Zero-point isotope shift between ⁶⁹Ga²⁷Al and ⁷¹Ga²⁷Al

The ³Σ⁻ state of ⁶⁹Ga²⁷Al, not rotating and with electron spin ignored, is modelled in cm⁻¹ on the whole line by

H = −1.469221 d²/dx² + V, V = 14710y² + 200y³ − 100y⁴ − 300y⁵, y = 1 − e⁻ˣ < 1.

Here x = 1.3(r − 2.457) for a bond length r in Å, and the reduced mass 19.39082 u gives the kinetic coefficient K = 1.469221. V was fitted to CCSD(T)/def2-TZVPP energies from 2.20 to 2.94 Å (rms error 0.4 cm⁻¹ about its unrounded minimum) and made to keep a single well outside that range; the rounded numbers define H.

For ⁷¹Ga²⁷Al (reduced mass 19.54582 u) V is the same and K = 1.45757. With E(K) the lowest eigenvalue, bound Δ = E(1.469221) − E(1.45757), and the rms spread of r in ⁶⁹Ga²⁷Al. All claims are about this model, not about experiment.

Bounds, including derived ones and any figure marked "at least", are rounded outwards (lower ones down, upper ones up). Percentages of Δ come from the printed bounds, and ⟨V⟩ is the printed upper bound less the kinetic energy.

Sturm's theorem gives V ≥ 14510y², a Morse curve, so at each K used below

E(K) ≥ √(14510K) − K/4.

This is 145.64 for ⁶⁹Ga²⁷Al and 145.06 for ⁷¹Ga²⁷Al. The state exp(−px − be⁻ˣ) has kinetic energy Kp/2. For ⁶⁹Ga²⁷Al, p = 99.51 and b = 100 give 73.101091 and ⟨V⟩ ≈ 73.540215, so E ≤ 146.641306, with energy variance 0.03407. For ⁷¹Ga²⁷Al, p = 99.91 and b = 100.4 give 72.812909 and ⟨V⟩ ≈ 73.247265, so E ≤ 146.060174, with energy variance 0.03335. From V ≥ 14500y², the next levels are at least 434.5 and 432.8. Temple's inequality subtracts 0.03407/287.86 and 0.03335/286.74, leaving the lower bounds 146.641187 and 146.060056.

Subtracting gives −0.5 ≤ Δ ≤ 1.6 with the Morse bound, which does not even fix the sign. But H is linear in K, so E(K) is concave, and the slope Δ/0.011651 lies between those of chords reaching a distance h further out on either side, to fictitious masses. Errors in E are then multiplied by 0.011651/h, while curvature costs more as h grows. With h = 0.2, the Morse formula gives E(1.669221) ≥ 155.21 and E(1.25757) ≥ 134.76, so

(155.21 − 146.641306)/0.2 ≤ Δ/0.011651 ≤ (146.060174 − 134.76)/0.2, or 0.49 ≤ Δ ≤ 0.66.

The table repeats this with three grades of bound on E, each also calculated at the fictitious masses. The last multiplies the trial state by a sextic in y (7 ms per mass), which gives [146.6412592, 146.6412593] and [146.0601278, 146.0601279] for the two real ones.

Δ from | Morse | Temple | Temple, 7 functions
subtraction | [−0.5, 1.6] | [0.58101, 0.58125] | [0.5811313, 0.5811315]
h = 0.7 | [0.50, 0.69] | [0.52, 0.68] | [0.52, 0.68]
h = 0.2 | [0.49, 0.66] | [0.561, 0.604] | [0.561, 0.604]
h = 0.06 | [0.37, 0.78] | [0.574, 0.589] | [0.574, 0.589]
h = 0.01 | [−0.6, 1.8] | [0.5788, 0.5835] | [0.5789, 0.5834]
h = 0.003 | [−3.4, 4.5] | [0.5791, 0.5832] | [0.5796, 0.5826]

With the Morse bound, chords at h = 0.2 narrow the width from 361% of Δ to 29%. With Temple's, subtraction (0.041% of Δ) beats the best chords (0.71%, at h = 0.003). With 7 functions, subtraction (3.4×10⁻⁵% of Δ) beats the best chords (0.52%, at h = 0.003). The table's best ends give 0.5811313 ≤ Δ ≤ 0.5811315 cm⁻¹. The harmonic rule √14710·(√1.469221 − √1.45757) = 0.5840628 is too high by at least 0.0029; less the Morse term 0.011651/4 it is 0.5811501, too high by at least 1.8×10⁻⁵.

The slope dE/dK is ⟨−d²/dx²⟩. Chords to K = 1.469221 ± 0.001, with 11 functions, put it between 49.7701 and 49.7872, so Heisenberg's inequality gives Var x ≥ 1/(4·49.7872). In the other direction, the sum rule Σₙ(Eₙ − E₀)|x₀ₙ|² = 1.469221 gives Var x ≤ 1.469221/(E₁ − E₀). From V ≥ 14500y², E₂ ≥ 720, and Lehmann's method with 10 functions proves E₁ − E₀ ≥ 291.11. Dividing by the scale 1.3 Å⁻¹, the rms spread of r in ⁶⁹Ga²⁷Al lies in [5.450, 5.465] pm. A grid solution has 5.458 pm, with 0.49% of the sum rule beyond n = 1 (both uncertified). The harmonic value 5.4376 pm is too low by at least 0.012 pm.

Gaps and ratios use the printed bounds unless stated. Intermediate decimals and uncertified values are each rounded from full precision, but the Morse term is subtracted from the harmonic rule as printed.